How strongly is ⁸⁵Rb⁺–²⁰Ne bound?

Let ρ = r/(3.1 Å) > 0 be the scaled separation in ⁸⁵Rb⁺–²⁰Ne, and u = 1/ρ. At rotational quantum number J, in cm⁻¹,

H = −B d²/dρ² + BJ(J + 1)u² + V, B = 0.1084, V = −389u⁴ + 975u⁶ − 2868u⁸ + 2822u¹⁰ − 922u¹² + 128u¹⁴.

B belongs to the reduced mass 16.18 daltons. V was fitted to counterpoise-corrected CCSD(T) energies in a diffuse triple-zeta basis from 2.8 to 6.4 Å (rms error 0.2% of the depth), so its coefficients are not the true long-range constants. The rounded numbers define H, whose continuum starts at 0.

Bound the lowest energy E at J = 0, and find the highest J at which H has a negative eigenvalue. All claims are about this model, not about experiment.

Bounds, including the tabulated min U and any figure marked "at least" or "at most", are rounded outwards (lower ones down, upper ones up). The percentages below come from the printed numbers.

V is lowest at u = 0.9831 (r = 3.153 Å), so E ≥ −256.44. The harmonic quantum there is 56.52. For any W(u), H = B(−d/dρ + W)(d/dρ + W) + U at J = 0, with U = V − 0.1084(W² + u² dW/du), so E ≥ min U. The wall 128u¹⁴ keeps U bounded below only if W has degree at most 7, with a top coefficient of at most 34.4 in size. With a constant and one power, the bounds and their slack (the distance to the best upper bound below, −229.10797) are:

W | min U | slack/zero-point energy (27.3)
48 − 50u | −252 | 84%
47 − 50u² | −247 | 66%
47 − 50u³ | −242 | 47%
46.6 − 52u⁴ | −236.2 | 26%
45.98 − 53u⁵ | −231.4 | 8.4%
29 − 33.7u⁶ | −237.6 | 31%
15 − 17.4u⁷ | −246 | 62%

The best of these has U ≈ −229.175 − 389.000u⁴ + 528.329u⁵ + 1003.726u⁶ − 2868.000u⁸ + 2517.504u¹⁰ − 922.000u¹² + 128.000u¹⁴, with minima −231.25 at u = 0.41 and −231.32 at u = 0.98. Each row below adds the power for which the search found the highest bound (the time is for its last solution alone):

added | W | min U | slack | time
u | 39.235 + 12.43u − 59.25u⁵ | −229.71 | 2.2% | 600 ms
u⁷ | 23.88086 + 35.4746u − 71.8779u⁵ + 4.6689u⁷ | −229.1177 | 0.036% | 300 ms
u⁴ | 45.85709 − 6.53837u + 78.972346u⁴ − 141.17509u⁵ + 15.02954u⁷ | −229.10868 | 0.0026% | 200 ms

From above, ρ^265 exp(−256.3ρ) has ⟨uⁿ⟩ = 512.6ⁿ(530 − n)!/530!. Its kinetic energy is 13.461 and ⟨V⟩ = −344.261 + 821.023 − 2315.548 + 2201.307 − 700.231 + 95.380, so E ≤ −228.86. With the same exponential, Ritz's method gives −229.1042 with ρ^264 to ρ^267, −229.10796 with ρ^262 to ρ^271 and −229.10797 with ρ^255 to ρ^284. The dissociation energy of ⁸⁵Rb⁺–²⁰Ne thus lies in [229.10797, 229.10868] cm⁻¹, at least 89.3% of the well's depth. The harmonic level, min V plus half the quantum or −228.18, is too high by at least 0.92.

Rotation unbinds the pair once 0.1084J(J + 1) + U/u² ≥ 0 everywhere. With W = 0, V/u² ≥ −276.53, which rules out J ≥ 51. With W = 44.847u − 60.87u⁵,

U/u² ≈ −222.881 − 389.000u² + 1599.820u⁴ − 2868.000u⁶ + 2420.361u⁸ − 922.000u¹⁰ + 128.000u¹² ≥ −256.425,

and 0.1084·49·50 = 265.58 rules out J ≥ 49. At J = 48, 60 powers of ρ give an energy of at most −0.370. So the last bound rotational level of ⁸⁵Rb⁺–²⁰Ne has J = 48.

Gaps and ratios use the printed bounds unless stated. Intermediate decimals and uncertified values are each rounded from full precision, but the harmonic level uses the printed min V and quantum. The final lower bound is that of the W with 5 adjustable terms.